Covering a molecule with small reduced density matrices: 10 electrons in 7 orbitals of the anion [C-]#CO with its C2–O bond stretched to 3.10 Å

The anion C₂HO⁻ (SMILES [C-]#CO, with its heavy atoms numbered from the left), with its C2–O bond stretched from 1.46 to 3.10 Å. Bond lengths in Å: C1–C2 1.22. We keep 10 electrons in 7 localized RHF/def2-SVP orbitals, and freeze the other 12. Filled in the mean field: 1 = sp(O), 2 = σ(C2–O), 3 = p(O), 4 = σ(C1–C2), 5 = π(C1–C2). Empty: 6 = σ*(C1–C2–O), 7 = π*(C1–C2).

H = Σ h_pq E_pq + ½ Σ (pq|rs)(E_pq E_rs − δ_qr E_ps), where E_pq = a_p†a_q + b_p†b_q, and a and b annihilate up and down electrons. Our bounds are for this finite model, defined by these rounded integrals, with h_pq = h_qp, (pq|rs) = (qp|rs) = (rs|pq) and all others zero. Repulsion integrals under 4 were replaced by their mean field. All energies are in millihartree.
h11 = −4426, h22 = −3590, h33 = −3921, h44 = −2402, h55 = −2479, h66 = −2717, h77 = −2167, h12 = −96, h14 = −3, h16 = 47, h24 = 58, h26 = 509, h35 = −3, h37 = −30, h46 = −150, h57 = 69
(11|11) = 853, (11|22) = 570, (11|33) = 716, (11|44) = 133, (11|55) = 145, (11|66) = 296, (11|77) = 143, (22|22) = 523, (22|33) = 550, (22|44) = 185, (22|55) = 213, (22|66) = 352, (22|77) = 212, (33|33) = 758, (33|44) = 132, (33|55) = 144, (33|66) = 287, (33|77) = 142, (44|44) = 488, (44|55) = 396, (44|66) = 331, (44|77) = 445, (55|55) = 484, (55|66) = 399, (55|77) = 483, (66|66) = 522, (66|77) = 405, (77|77) = 516
(12|12) = 82, (13|13) = 117, (16|16) = 24, (23|23) = 28, (24|24) = 15, (25|25) = 5, (26|26) = 137, (27|27) = 5, (36|36) = 8, (45|45) = 30, (46|46) = 70, (47|47) = 62, (56|56) = 15, (57|57) = 134, (67|67) = 21
(11|12) = −12, (11|24) = −33, (11|26) = −197, (11|37) = 7, (11|46) = 49, (11|57) = −24, (22|12) = 22, (22|16) = −13, (22|24) = −14, (22|26) = −122, (22|37) = 4, (22|46) = 55, (22|57) = −39, (33|24) = −32, (33|26) = −186, (33|37) = 8, (33|46) = 47, (33|57) = −23, (44|12) = 8, (44|16) = −6, (44|26) = 75, (44|46) = −72, (44|57) = 66, (55|12) = 9, (55|16) = −7, (55|24) = 20, (55|26) = 100, (55|46) = −21, (55|57) = −15, (66|12) = 16, (66|16) = −12, (66|24) = 36, (66|26) = 86, (66|46) = 65, (66|57) = −90, (77|12) = 9, (77|16) = −7, (77|24) = 17, (77|26) = 101, (77|46) = −34, (77|57) = 15
(12|14) = −9, (12|16) = −45, (12|46) = 4, (13|23) = 9, (13|36) = −4, (14|16) = 5, (23|36) = −15, (24|26) = 35, (24|46) = 23, (24|57) = −26, (25|45) = 5, (25|56) = 6, (25|67) = −7, (26|46) = 11, (26|57) = −33, (27|45) = −5, (27|47) = 8, (27|56) = −6, (27|67) = 7, (45|47) = 15, (45|56) = −4, (45|67) = −18, (46|57) = −69, (47|56) = −15, (47|67) = −9, (56|67) = −8

We want to raise a lower bound on the energy E of the lowest singlet by treating small clusters of orbitals exactly. Which clusters should they be, and how much does it matter that they agree where they overlap? The variational 2-RDM (two-electron reduced density matrix) lower bound, or bootstrap, is a semidefinite program. Its unknowns are the one- and two-body moments (expectation values), and it minimizes ⟨H⟩ under conditions that the true state meets. The moments that it finds, the minimizer, need not be those of any state. They can be taken real, and averaged over spin rotations and the changes of orbitals' signs that leave H unchanged. We start with the sum rules ⟨N⟩ = 10, ⟨E_pq N⟩ = 10⟨E_pq⟩ and ⟨S²⟩ = 0, and with ⟨O†O⟩ ≥ 0 for every O that removes two electrons (the P condition), adds two (Q) or moves one (G). At each step we try several further conditions, and keep the cheapest that gains at least nine tenths as much as the best.

For orbital 1, say, α1 = a1†a1, β1 = b1†b1, α1′ = 1 − α1, n1 = E11, m1 = 2 − n1, S1 is its spin, and z1 and s1 project on zero and single occupation. A configuration lists the number of electrons in each orbital. The upper bound comes from a trial state, here the lowest singlet eigenvector, at −18417.745. Its main configurations, with their weights rounded down, are 2222200 91.6%, 2022220 2.4%, 2222002 1.9%, 2221111 1.5%, 2122210 0.75%, 2220202 0.39%. Numbers are computed in floating point unless they are called proved. Proved bounds are rounded outwards. Unproved energies and gains can be off by 1 in their last digit, as we round them so that they add up. Working uses the printed numbers, an expectation value given without working uses the unrounded moments, and a 0 may be a small number rounded.

Step 1. P, Q and G give −18421.363, which leaves a gap of 3.618. We show a few of the moments, rounded, in units of 10⁻⁴. We mostly pick ones that differ a lot from the trial state's, or that a test below depends on.
moment | meaning | trial state | minimizer
n6 | electrons in σ*(C1–C2–O) | 886 | 984
z4 | σ(C1–C2) empty | 82 | 130
m4n6 | holes in σ(C1–C2) times electrons in σ*(C1–C2–O) | 351 | 516
m5n7 | holes in π(C1–C2) times electrons in π*(C1–C2) | 1041 | 1207
E54² | a pair from σ(C1–C2) to π(C1–C2) | 203 | 258
E64² | a pair from σ(C1–C2) to σ*(C1–C2–O) | −1195 | −1585
E75² | a pair from π(C1–C2) to π*(C1–C2) | −2807 | −3005
Against the trial state, the minimizer changes the terms of H that move no electrons by +7.06. Among the others, it saves most on moving a pair from σ(C1–C2) to σ*(C1–C2–O) (−2.73), then a pair from π(C1–C2) to π*(C1–C2) (−2.66), then a pair from σ(C1–C2) to π*(C1–C2) (−1.66).
With K = n6 + n7 electrons excited, ⟨K(K − 1)⟩/⟨K⟩ would be 1 for double excitations alone. It is 1.01 in the trial state and 1.16 in the minimizer, whose excitations come in larger bunches.

Erdahl's T1 condition is ⟨O†O + OO†⟩ ≥ 0 for any sum O of products of three annihilators. The three-body terms cancel. T2 is like T1, but for products of a creator followed by two annihilators. The negative eigenvalues of the whole T1 matrix, over spin orbitals, add up to −577 in those units, with most weight on products of the orbitals 466 (11%), 557 (11%), 266 (10%) and 457 (9%). Those of T2 add up to −3716, led by 5†46 (6%), 6†57 (6%), 4†57 (5%) and 5†47 (4%).

To find the numbered tests, we scan thousands of simple inequalities at the minimizer, and pick a few that it breaks, favouring short ones with a large estimated gain.

(1) This tests the amplitude for moving a pair from σ(C1–C2) to π(C1–C2) with the T1 operators u = a5b5a7 and v = a4b4a7, writing (u,v) for ⟨u†v + vu†⟩.
(u,u) = ⟨α5β5α7 + α5′β5′α7′⟩ = ⟨½ n7 + z5 − ½ m5n7⟩ = ½(767) + 243 − ½(1207) = 23
(v,v) = ⟨α4β4α7 + α4′β4′α7′⟩ = ⟨½ n7 + z4 − ½ m4n7⟩ = ½(767) + 130 − ½(417) = 305
(u,v) = ⟨a5†b5†b4a4⟩ = ⟨½ E54²⟩ = ½(258) = 129
For O = 2u − v, (O,O) = 4(23) + 305 − 4(129) = −119, which is impossible. The trial state gives 39.

(2) W = S4·S6 − S4·S7 vanishes unless σ(C1–C2) has an unpaired electron. If only orbital 6 has one too, W ≥ −¾, and if only 7 has, W ≥ −¼. If both have, W is 0 in the quartet and ±½√3 in the doublets. So, rounding down, W ≥ −⅞ s4.
⟨⅞ s4 + S4·S6 − S4·S7⟩ = ⅞(134) + (−102) − 34 = −18.75, which is impossible. The trial state gives 16.6.

We can ask that a few orbitals have a positive reduced density matrix, with only the electron numbers and spins that the other orbitals can complete. Its higher moments are new unknowns, shared with any other condition on those orbitals.
A condition's cost is its number of Lagrange multipliers: one for an equation or inequality, and r(r + 1)/2 for each spin block with r rows, which makes 3724 for P, Q and G. Its least eigenvalue is that of its matrix at the current minimizer, in the moments' units, with a row for each distinct product of operators. Its gain is the rise in the bound when we add it and solve again. A density matrix has a row for each allowed state. Higher moments are chosen to make the least eigenvalue as large as possible, even where kept conditions share them.
We rank the small sets of orbitals by an estimate of their gain, and try the leading ones and a few others. Once we have kept two sets of four orbitals, we rank only sets of three, and try a set of four only if a test points to it or it was a runner-up in the last step.
condition | cost | least eigenvalue | gain
density matrix of {1,3,7} | 91 | 0 | 0.000
density matrix of {4,5,7} | 91 | −4.1 | 0.514
density matrix of {4,6,7} | 91 | −2.9 | 0.450
density matrix of {5,6,7} | 91 | −3.6 | 0.215
density matrix of {2,4,5,6} | 507 | −2.9 | 1.577
density matrix of {4,5,6,7} | 507 | −4.8 | 1.697
We keep the density matrix of {4,5,6,7}, and the gap falls to 1.921.

T2′ extends T2 by letting each of its two squares add its own single annihilators, on any of the same orbitals, to O. Braces limit O to some orbitals. Doublet or quartet limits O to that spin. An independent density matrix keeps its higher moments to itself, which matters only if it has two or more orbitals in common with another.
How much of that density matrix was needed? Each of these follows from it, and is tried in its place.
condition | cost | least eigenvalue | gain | part of its gain
T1 on {4,5,6,7} | 220 | −35 | 0.689 | 41%
quartet T2 on {4,5,6,7} | 300 | −75 | 0.984 | 58%
density matrices of {4,5,6}, {4,5,7}, {4,6,7} and {5,6,7} | 364 | −4.2 | 0.953 | 56%
independent density matrices of {4,5,6}, {4,5,7}, {4,6,7} and {5,6,7} | 364 | – | 0.750 | 44%
T2′ on {4,5,6,7} | 2928 | −102 | 1.398 | 82%
T1 on {4,5,6,7} plus T2′ on {4,5,6,7} | 3148 | – | 1.398 | 82%

Step 2.
moment | meaning | trial state | minimizer
n6 | electrons in σ*(C1–C2–O) | 886 | 943
z2 | σ(C2–O) empty | 252 | 266
n6n7 | electrons in σ*(C1–C2–O) times electrons in π*(C1–C2) | 246 | 325
E25E76 | electrons from π(C1–C2) to σ(C2–O) and from σ*(C1–C2–O) to π*(C1–C2) | 258 | 313
E64E75 | electrons from σ(C1–C2) to σ*(C1–C2–O) and from π(C1–C2) to π*(C1–C2) | 2182 | 2292

(3) This tests the amplitude for moving two electrons from π(C1–C2) and σ*(C1–C2–O) to σ(C2–O) and π*(C1–C2) with the T2 operators u = b2†a2a6, v = b5†a2a5 and w = b5†a2a7.
(u,u) = ⟨α2β2′α6 + α2′β2α6′⟩ = ⟨½ m2 − z2 + ⅔ S2·S6⟩ = ½(645) − 266 + ⅔(−77) ≈ 5.2
(v,v) = ⟨α2α5β5′ + α2′α5′β5⟩ = ⟨½ m5 − z5 + ⅔ S2·S5⟩ = ½(679) − 232 + ⅔(−5) ≈ 104
(w,w) = ⟨α2β5′α7 + α2′β5α7′⟩ = ⟨½ m2 − ¼ m2m5 − ¼ m2n7 + ¼ m5n7 + ⅓ S2·S5 + ⅓ S2·S7 + ⅓ S5·S7⟩ = ½(645) − ¼(126) − ¼(130) + ¼(1127) + ⅓(−5) + ⅓(1) + ⅓(−132) ≈ 495
(u,v) = ⟨−a6†b5†b2a5⟩ = ⟨⅙ E62m5 − ⅓ E65E52⟩ = ⅙(62) − ⅓(39) ≈ −2.7
(u,w) = ⟨−a7†b2†b5a6⟩ = ⟨−⅓ E25E76 − ⅙ E75E26⟩ = −⅓(313) − ⅙(−282) ≈ −57
(v,w) = ⟨−a7†a5α2′ + a7†a5β5′⟩ = ⟨½ E75m5 − ⅙ E75m2 − ⅙ E72E25⟩ = ½(−99) − ⅙(162) − ⅙(54) = −85.5
For O = 8u + v + w, (O,O) = 64(5.2) + 104 + 495 + 16(−2.7) + 16(−57) + 2(−85.5) ≈ −194, which is impossible. The trial state gives 282.

condition | cost | least eigenvalue | gain if independent | gain
density matrix of {1,2,6} | 91 | 0 | – | 0.000
density matrix of {2,3,4} | 91 | 0 | – | 0.000
density matrix of {2,4,6} | 91 | −0.54 | 0.111 | 0.216
density matrix of {3,5,7} | 91 | 0 | 0.000 | 0.001
density matrix of {2,4,5,6} | 507 | −1.1 | 0.615 | 0.746
density matrix of {2,4,5,7} | 507 | −1.0 | 0.699 | 0.935
density matrix of {2,5,6,7} | 507 | −1.8 | 0.666 | 0.805
We keep the density matrix of {2,4,5,7}, and the gap falls to 0.986.

Step 3.
moment | meaning | trial state | minimizer
m2 | holes in σ(C2–O) | 617 | 653
n6 | electrons in σ*(C1–C2–O) | 886 | 929
m2n6 | holes in σ(C2–O) times electrons in σ*(C1–C2–O) | 1126 | 1187
E62² | a pair from σ(C2–O) to σ*(C1–C2–O) | −3073 | −3140
E62E75 | electrons from σ(C2–O) to σ*(C1–C2–O) and from π(C1–C2) to π*(C1–C2) | 904 | 1089

The negative eigenvalues of T1 add up to −130, led by 577 (17%), 567 (12%), 267 (11%) and 246 (9%). Those of T2 add up to −695, led by 7†26 (7%), 2†27 (6%), 5†26 (6%) and 6†67 (5%).

condition | cost | least eigenvalue | gain if independent | gain
density matrix of {1,2,5} | 91 | −0.03 | 0.002 | 0.003
density matrix of {1,2,7} | 91 | −0.03 | 0.003 | 0.003
density matrix of {2,4,6} | 91 | −0.10 | 0.017 | 0.053
density matrix of {3,4,5} | 91 | −0.01 | 0.000 | 0.000
density matrix of {2,4,5,6} | 507 | −0.39 | 0.093 | 0.318
density matrix of {2,5,6,7} | 507 | −1.1 | 0.270 | 0.617
We keep the density matrix of {2,5,6,7}, and the gap falls to 0.369.

Step 4.
moment | meaning | trial state | minimizer
m2 | holes in σ(C2–O) | 617 | 631
n6 | electrons in σ*(C1–C2–O) | 886 | 905
m2n6 | holes in σ(C2–O) times electrons in σ*(C1–C2–O) | 1126 | 1150
E62 | an electron from σ(C2–O) to σ*(C1–C2–O) | 1031 | 1038
E62² | a pair from σ(C2–O) to σ*(C1–C2–O) | −3073 | −3095
Against the trial state, the minimizer changes the terms of H that move no electrons by +1.30. Among the others, it saves most on moving a pair from σ(C2–O) to σ*(C1–C2–O) (−0.31), then an electron from σ(C2–O) to σ*(C1–C2–O) (−0.29), then two electrons from σ(C1–C2) and π(C1–C2) to σ*(C1–C2–O) and π*(C1–C2) (−0.22).

condition | cost | least eigenvalue | gain if independent | gain
density matrix of {1,2,5} | 91 | −0.03 | 0.006 | 0.006
density matrix of {1,2,7} | 91 | −0.04 | 0.007 | 0.007
density matrix of {2,3,7} | 91 | −0.01 | 0.002 | 0.002
density matrix of {2,4,6} | 91 | 0 | 0.000 | 0.028
density matrix of {3,5,7} | 91 | −0.01 | 0.002 | 0.003
density matrix of {2,4,5,6} | 507 | −0.12 | 0.063 | 0.227
We keep the density matrix of {2,4,5,6}, and the gap falls to 0.142.

In one more step we solve with 5 conditions, but the one that we would keep narrows the gap by under 1%. We stop without it.

These four additions cost 2028. Leaving out each addition in turn would lose 0.963, 0.558, 0.526 and 0.227. For comparison, P, Q and G would leave 2.023 with the density matrices of all triples at a cost of 3185, or 1.606 with all of T1 at a cost of 6958, or 0.185 with all of T2′ at a cost of 74781.

For the conditions that we kept, the Lagrange multipliers write H as a constant plus terms with nonnegative expectation values (a sum-of-squares certificate, too long to print). Rounding them and the trial state, checking in exact arithmetic and rounding the result outwards proves −18417.888 ≤ E ≤ −18417.745.
Evaluating the certificate in the trial state shows where the remaining gap is, rounded so as to add up: 0.004 in P, 0.048 in Q, 0.060 in G, 0.011 in the density matrix of {4,5,6,7}, 0.003 in the density matrix of {2,4,5,7}, 0.009 in the density matrix of {2,5,6,7} and 0.007 in the density matrix of {2,4,5,6}.